Do 5dσ and 5gδ cross in ON¹⁴⁺?

An electron in ℝ³ has H = −½Δ − 8/r_A − 7/r_B in atomic units, with A and B fixed R apart. In ξ = (r_A+r_B)/R and η = (r_B−r_A)/R, the level 5dσ has axial angular momentum m = 0, 2 nodes in ξ and 2 nodes in η, and 5gδ has m = 2, no node in ξ and 2 nodes in η (the names are those of the united atom). Are their energies E(R) ever equal?

Bounds are rounded outwards (lower ones down, upper ones up). The column "apart by at least" and the percentage come from the printed bounds.

5dσ starts from charge 15's 5d as −9/2 − (48/25)R². 3sσ, 4pσ and 5dσ never cross, so at large R they end at −32/9 (n = 3 on A), −49/18 (n = 3 on B) and −2 (n = 4 on A), 5dσ with parabolic numbers n₁ = 2, n₂ = 1. There it is about −2 − 7/R + 21/(4R²).
5gδ starts from charge 15's 5g as −9/2 − 0.1164R². 3dδ, 4fδ and 5gδ never cross, so at large R they end at −32/9 (n = 3 on A), −49/18 (n = 3 on B) and −2 (n = 4 on A), 5gδ with parabolic numbers n₁ = 0, n₂ = 1. There it is about −2 − 7/R − 21/(4R²).
These series put 5dσ lower at small R and 5gδ lower at large R.

With E = −2p²/R², 2r_Ar_B(H−E) is the sum of X = −∂(ξ²−1)∂ + m²/(ξ²−1) + p²(ξ²−1) − 15Rξ on ξ > 1 and Y = −∂(1−η²)∂ + m²/(1−η²) + p²(1−η²) − Rη on |η| < 1. 5dσ pairs X's third eigenvalue α with Y's third β, and 5gδ the lowest with the third. As α + β grows with p and vanishes at the level, a level is above a trial energy exactly when its α + β > 0 there. On Laguerre and Legendre series, X and Y are diagonal plus a sum of squares. Dropping the squares beyond a cut gives exact floors under α and β, and zeroing the coefficients beyond it gives ceilings.
At R = 1.5 and p = 2.3, 5dσ has α ≤ −9.7 and β ≤ 8.9, so α + β ≤ −0.8; 5gδ has α ≥ −22.9 and β ≥ 23.1, so α + β ≥ 0.2. So 5dσ < −2(2.3/1.5)² < 5gδ.
At R = 2 and p = 3.02, 5dσ has α ≥ −10.9 and β ≥ 11.2, so α + β ≥ 0.3; 5gδ has α ≤ −25.8 and β ≤ 25.5, so α + β ≤ −0.3. So 5gδ < −2(3.02/2)² < 5dσ.
Hence they cross between 1.5 and 2. At 2, cuts at N Laguerre and L Legendre terms give:
N | L | 5gδ | 5dσ | apart by at least | time
4 | 4 | [−5.69, −4.58] | [−4.79, −4.44] | overlap | 5 ms
4 | 6 | [−4.631, −4.622] | [−4.528, −4.496] | 0.094 | 5 ms
5 | 8 | [−4.623, −4.622] | [−4.507, −4.506] | 0.115 | 6 ms

Bisecting [1.5, 2], with cuts that enclose each level to 1/30 of their difference before rounding:
R | 5dσ | 5gδ | lower | N, L (each the larger of the two levels')
1.8 | [−4.651, −4.650] | [−4.639, −4.638] | 5dσ | 5, 7
1.9 | [−4.579, −4.578] | [−4.633, −4.631] | 5gδ | 5, 7
1.85 | [−4.615, −4.614] | [−4.636, −4.635] | 5gδ | 5, 7
1.82 | [−4.6363, −4.6362] | [−4.6376, −4.6375] | 5gδ | 5, 8
1.81 | [−4.6437, −4.6435] | [−4.6382, −4.6381] | 5dσ | 5, 7
1.815 | [−4.6400, −4.6398] | [−4.6379, −4.6378] | 5dσ | 5, 8
A crossing lies in [1.815, 1.82], a range of 0.28%. The product RE falls as R grows, by the virial theorem, so the energy there is between 1.82×(−4.6363)/1.815 ≥ −4.650 and 1.815×(−4.6398)/1.82 ≤ −4.627, using long cuts for 5dσ's floor at 1.82 and its ceiling at 1.815.

There, uncertified, 5dσ has kinetic energy 3.31, ⟨ξ⟩ = 1.90 and ⟨η⟩ = 0.07 in its eigenfunctions of X and Y, and 5gδ has 4.53, 1.90 and −0.01, so the slopes differ by 1.22/1.82 ≈ 0.67.

Since RE falls, on a stretch [x, y] the difference 5dσ − 5gδ is at least (y × 5dσ's floor at y − x × 5gδ's ceiling at x)/y:
on [4.08, 5], (4.08×3.98 − 5×3.21)/5 ≥ 0.0376;
on [3.33, 4.08], (3.33×4.27 − 4.08×3.44)/4.08 ≥ 0.0450;
on [2.85, 3.33], (2.85×4.43 − 3.33×3.73)/3.33 ≥ 0.0614;
on [2.55, 2.85], (2.55×4.52 − 2.85×3.97)/2.85 ≥ 0.0742;
on [2.35, 2.55], (2.35×4.56 − 2.55×4.14)/2.55 ≥ 0.0623;
on [2.22, 2.35], (2.22×4.59 − 2.35×4.27)/2.35 ≥ 0.0660;
on [2.12, 2.22], (2.12×4.6 − 2.22×4.36)/2.22 ≥ 0.0327;
on [2, 2.047], (2×4.62 − 2.047×4.48)/2.047 ≥ 0.0339.
With one more such stretch, not shown, that excludes a crossing from 2 to 5.